The number of promoted electrons in HOMg from energy bounds alone

HOMg is linear, in the order H–O–Mg along z. It has O–H = 0.96 Å and O–Mg = 1.78 Å. Ĥ is the Coulomb Hamiltonian of 7 electrons (14 more are frozen) in 8 orbitals: 6σ² 2π⁴ 7σ¹ of Hartree–Fock (ROHF) in cc-pVDZ, and the 4 virtual combinations closest to the ANO-RCC-MB space. Its rounded integrals define a finite-basis problem, not the continuum one. Energies are in mEh, with totals counted from E(ROHF) = −275.079 Eh. The spin-averaged Fock levels are 6σ −602 (75% on O), 2π −420 (96% on O), 7σ −115 (99% on Mg), 3π 115 (96% on Mg), 8σ 250 (83% on Mg) and 9σ 681 (62% on H). Percentages are uncertified weights of orbitals on atoms and, below, of vectors in excitations i → a of the ROHF determinant (only the largest are listed).

ψ is the lowest of 616 ²A₁ states (in C₂v), and A is the number of promoted electrons, the total occupation of the orbitals that ROHF leaves empty. Operators are projected on these states. Enclose ⟨A⟩ in ψ from the concavity of the lowest energy of Ĥ + λA, using a sharp floor under the second level and these trial states, found anew at each λ in fixed orbitals: Ritz vectors in the Hartree–Fock determinant's Krylov spaces. Bounds are rounded outwards. Widths are taken from the printed bounds; other table entries, intermediate steps and diagnostics use unrounded values.

As exceptions, the worked example's bounds on ⟨A⟩, its δ, each λ* and ratios quoted in the text come from the printed numbers. The Ritz bound U is rounded up, and Temple's L down.

The ROHF value is 0. A's spectrum lies between A₋ = 0 and A₊ = 7. With ψ as a trial state, the lowest ²A₁ level of Ĥ + λA obeys E₀(λ) ≤ E₀(0) + λ⟨A⟩. So ⟨A⟩ is enclosed by a Ritz bound U ≥ E₀(0) and Temple's L = E − σ²/(β − E) ≤ E₀(±λ), where E and σ are a trial state's mean energy and spread. β is the second level (at λ = 0, 91% 2π → 3π) rounded down, and is proved by an untimed Cholesky factorization after lifting the lowest state. λ is in mEh.

Krylov 6 (6 functions) has U = −25.85. At λ = 200, L = −19.713 − 12.914²/(377 + 19.713) ≈ −20.14, so ⟨A⟩ ≥ (−20.14 + 25.85)/200 ≈ 0.02. At λ = −50, L = −28.279 − 30.876²/(154 + 28.279) ≈ −33.51, so ⟨A⟩ ≤ (−25.85 + 33.51)/50 ≈ 0.16.
λ | E | σ | β | L | ⟨A⟩
−200 | −43.32 | 86.0 | −34 | −836.43 | ≤ 4.06
−100 | −31.46 | 40.4 | 96 | −44.27 | ≤ 0.19
−50 | −28.28 | 30.9 | 154 | −33.51 | ≤ 0.16
−20 | −26.75 | 26.9 | 187 | −30.14 | ≤ 0.22
−10 | −26.29 | 25.7 | 198 | −29.25 | ≤ 0.34
0 | −25.85 | 24.7 | 209 | −28.45 | –
50 | −23.90 | 20.3 | 263 | −25.35 | ≥ 0.01
100 | −22.28 | 17.2 | 317 | −23.16 | ≥ 0.02
200 | −19.71 | 12.9 | 377 | −20.14 | ≥ 0.02
500 | −14.84 | 6.93 | 402 | −14.96 | ≥ 0.02
1000 | −10.62 | 3.59 | 418 | −10.66 | ≥ 0.01

Summed over excited states, the uncertified curvature −E₀″(0) is χ = 2×0.123²/257 (69% 2π → 3π) + 2×0.0501²/349 (88% 2π → 3π) + 2×0.0666²/884 (40% 2π² → 3π²) + 2×0.130²/1852 (55% 6σ² → 9σ²) + … ≈ 0.000254. If the uncertainty δ = U − L(0) = 2.60 and χ stayed constant, ±λ would give a width of 2δ/λ + χλ, which is least, 0.073, at λ* = √(5.20/0.000254) ≈ 140. At the two best λ, though, E − L is 0.42 and 5.2. Of the actual 0.14, rounding aside, about 73% comes from the errors of L, 19% from curvature and the rest from the error of U. Upper bounds E cannot replace L: doing so at λ = ±20 would claim [0.0413, 0.0451], and miss the true 0.0477.

For each trial space, trying round λ in a range set by λ*, the excitation gap and A's spread, and with the width in units of 0.0477, the distance from ROHF's 0 to the uncertified true 0.0477:
trial | dimension | ms each | δ | λ* | best λ tried | lower | upper | width
ROHF | 1 | <0.1 | 180 | 1200 | 1000, −100 | A₋ | 4.0 | 84
Krylov 2 | 2 | 1 | 14 | 330 | 1000, −100 | 0.01 | 0.38 | 7.8
Krylov 4 | 4 | 2 | 5.6 | 210 | 200, −50 | 0.02 | 0.24 | 4.6
Krylov 6 | 6 | 3 | 2.6 | 140 | 200, −50 | 0.02 | 0.16 | 2.9
Krylov 8 | 8 | 4 | 0.43 | 58 | ±50 | 0.037 | 0.074 | 0.78
Krylov 12 | 12 | 5 | 0.020 | 13 | ±10 | 0.0448 | 0.0514 | 0.14
Krylov 16 | 16 | 6 | 0.00075 | 2.4 | ±2 | 0.0471 | 0.0484 | 0.027

From Krylov 6 to Krylov 16, δ shrinks 3500-fold and the width 110-fold. The largest changes of occupation from ROHF are 6σ −0.018, 2π −0.027, 3π +0.025, 8σ +0.006 and 9σ +0.017 (uncertified).

Varying O–Mg, with new orbitals but λ kept near its best value above, Krylov 16 gives:
O–Mg | ROHF value | β − U | δ | λ | lower | upper
1.50 Å | 0 | 280 | 0.00048 | ±2 | 0.04302 | 0.04389
1.78 Å | 0 | 235 | 0.00075 | ±2 | 0.0471 | 0.0484
2.10 Å | 0 | 178 | 0.0034 | ±5 | 0.0548 | 0.0583
2.40 Å | 0 | 130 | 0.017 | 10, −5 | 0.065 | 0.076
2.80 Å | 0 | 79 | 0.14 | ±10 | 0.084 | 0.134

So ⟨A⟩ rises at each step from 1.50 Å to 2.80 Å.